A wire network of seven cells at flux 1/12 per square

· · 1 · ·
· 2 3 4 5
2 2 6 4 ·
2 2 · · ·
7 · · · ·

Equal digits mark the unit squares of one cell, and thin wires follow the cells' outlines. With f = 1/12 flux quanta per square, bound the lowest eigenvalue λ of (−i d/ds − a)², where a is the vector potential along a wire and junctions are Kirchhoff. In a superconductor, λ sets the Little–Parks shift of Tc.

Bounds are rounded outwards (lower ones down, upper ones up). Percentages come from the printed bounds.

From the picture's lower left corner, the junctions are at A(2, 4), B(3, 4), C(4, 4), D(2, 3), E(3, 3), F(4, 3), G(2, 2), H(3, 2), I(0, 1), J(1, 1). A ring of length P whose flux is δ from an integer costs at least (2πδ/P)². Share out each wire's kinetic energy among rings:

cells enclosed | wires | P | flux | level | share | share×level ≥
5 | CF CF′ | 4 | 1/12 | π²/576 | 1/2 | 0.0085
7 | IJ IJ′ | 4 | 1/12 | π²/576 | 1/2 | 0.0085
2, 7 | AD AI DG GJ IJ′ | 12 | 1/2 | π²/144 | 1/4 | 0.0171
4, 6 | BC BE CF DE DG FH GH | 8 | 1/4 | π²/256 | 1/4 | 0.0096
2, 3, 6 | AB AI BE EH GH GJ IJ | 12 | 7/12 | 25π²/5184 | 1/2 | 0.0237
2, 3, 7 | AB AI BE DE DG GJ IJ′ | 14 | 7/12 | 25π²/7056 | 1/4 | 0.0087
1, 3, 4, 5 | AB′ AD BC CF′ DE EH FH | 12 | 5/12 | 25π²/5184 | 1/2 | 0.0237
1, 3, 4, 6 | AB′ AD BC CF DG FH GH | 10 | 5/12 | π²/144 | 1/4 | 0.0171

No wire's shares may exceed 1 in all, and each wire collects share×level from every ring through it. The phase θ is for later.

wire | cells beside it | ℓ | θ = 2πf∫x dy | share used | cost per probability
AB | 1, 3 | 1 | 0 | 3/4 | 0.0237 + 0.0087 = 0.0324
AB′ | 1 | 3 | −π/6 | 3/4 | 0.0237 + 0.0171 = 0.0408
AD | 2, 3 | 1 | −π/3 | 1 | 0.0171 + 0.0237 + 0.0171 = 0.0579
AI | 2 | 5 | −π/6 | 1 | 0.0171 + 0.0237 + 0.0087 = 0.0495
BC | 4 | 1 | 0 | 1 | 0.0096 + 0.0237 + 0.0171 = 0.0504
BE | 3, 4 | 1 | −π/2 | 1 | 0.0096 + 0.0237 + 0.0087 = 0.0420
CF | 4, 5 | 1 | −2π/3 | 1 | 0.0085 + 0.0096 + 0.0171 = 0.0352
CF′ | 5 | 3 | −5π/6 | 1 | 0.0085 + 0.0237 = 0.0322
DE | 3, 6 | 1 | 0 | 1 | 0.0096 + 0.0087 + 0.0237 = 0.0420
DG | 2, 6 | 1 | −π/3 | 1 | 0.0171 + 0.0096 + 0.0087 + 0.0171 = 0.0525
EH | 4, 6 | 1 | −π/2 | 1 | 0.0237 + 0.0237 = 0.0474
FH | 4 | 2 | −2π/3 | 1 | 0.0096 + 0.0237 + 0.0171 = 0.0504
GH | 6 | 1 | 0 | 1 | 0.0096 + 0.0237 + 0.0171 = 0.0504
GJ | 2 | 2 | −π/3 | 1 | 0.0171 + 0.0237 + 0.0087 = 0.0495
IJ | 2, 7 | 1 | 0 | 1 | 0.0085 + 0.0237 = 0.0322
IJ′ | 7 | 3 | π/6 | 1 | 0.0085 + 0.0171 + 0.0087 = 0.0343

The cheapest wire bounds the whole, so λ ≥ 0.0322, set by CF′ and IJ. From above, London's trial state has constant modulus. If its phase winds (0, 1, 0, 0, 0, 0, 0) times around the cells, its loop currents 2πj obey Kirchhoff's equations, with lengths as resistances and winding − flux as the source:

4j₁ − j₃ = −1/12
10j₂ − j₃ − j₆ − j₇ = 1 − 5/12
−j₁ − j₂ + 4j₃ − j₄ − j₆ = −1/12
−j₃ + 6j₄ − j₅ − j₆ = −1/6
−j₄ + 4j₅ = −1/12
−j₂ − j₃ − j₄ + 4j₆ = −1/12
−j₂ + 4j₇ = −1/12

Thus j ≈ (−0.02899, 0.05159, −0.03263, −0.04295, −0.03157, −0.02683, −0.00793), and Σj×(right side) ≈ 0.04792. Times 4π², over the total length 28, this gives λ ≤ 0.06757. The windings (0, 0, 0, 0, 0, 0, 0) give the next-lowest value, 0.07948.

Solving on each wire gives an exact count. The levels below k² number Σ⌊kℓ/π⌋ plus the negative pivots of the Hermitian matrix with diagonal Σ cot kℓ and off-diagonals −Σexp(iθ)/sin kℓ.

Here every kℓ is below π, so only the pivots count.

k | pivots, A to J | count
0.2518 | 9.16, 9.62, 7.16, 9.20, 6.86, 2.37, 6.86, 0.804, 3.62, 0.0053 | 0
0.2519 | 9.15, 9.62, 7.16, 9.20, 6.86, 2.37, 6.86, 0.800, 3.61, −0.00075 | 1

The count gives 0.063403 ≤ λ ≤ 0.063454. The rings reach 51% of that upper bound, and London's exceeds it by 6.5%.

The three methods at this and other fields:

flux f | rings' bound, best shares | λ | London's bound | windings
1/20 | 0.0174 | 0.0280 to 0.0281 | 0.0287 | (0, 0, 0, 0, 0, 0, 0)
1/12 | 0.0344 | 0.063403 to 0.063454 | 0.0676 | (0, 1, 0, 0, 0, 0, 0)
1/10 | 0.0340 | 0.0641 to 0.0642 | 0.0687 | (0, 1, 0, 0, 0, 0, 0)
1/5 | 0.0377 | 0.0932 to 0.0933 | 0.140 | (0, 1, 0, 1, 0, 0, 0)
3/10 | 0.0773 | 0.155 to 0.156 | 0.218 | (0, 2, 0, 1, 0, 0, 0)
2/5 | 0.0438 | 0.182 to 0.183 | 0.296 | (0, 2, 1, 1, 0, 0, 0)
1/2 | 0.0920 | 0.210 to 0.211 | 0.400 | (0, 3, 1, 1, 1, 0, 0)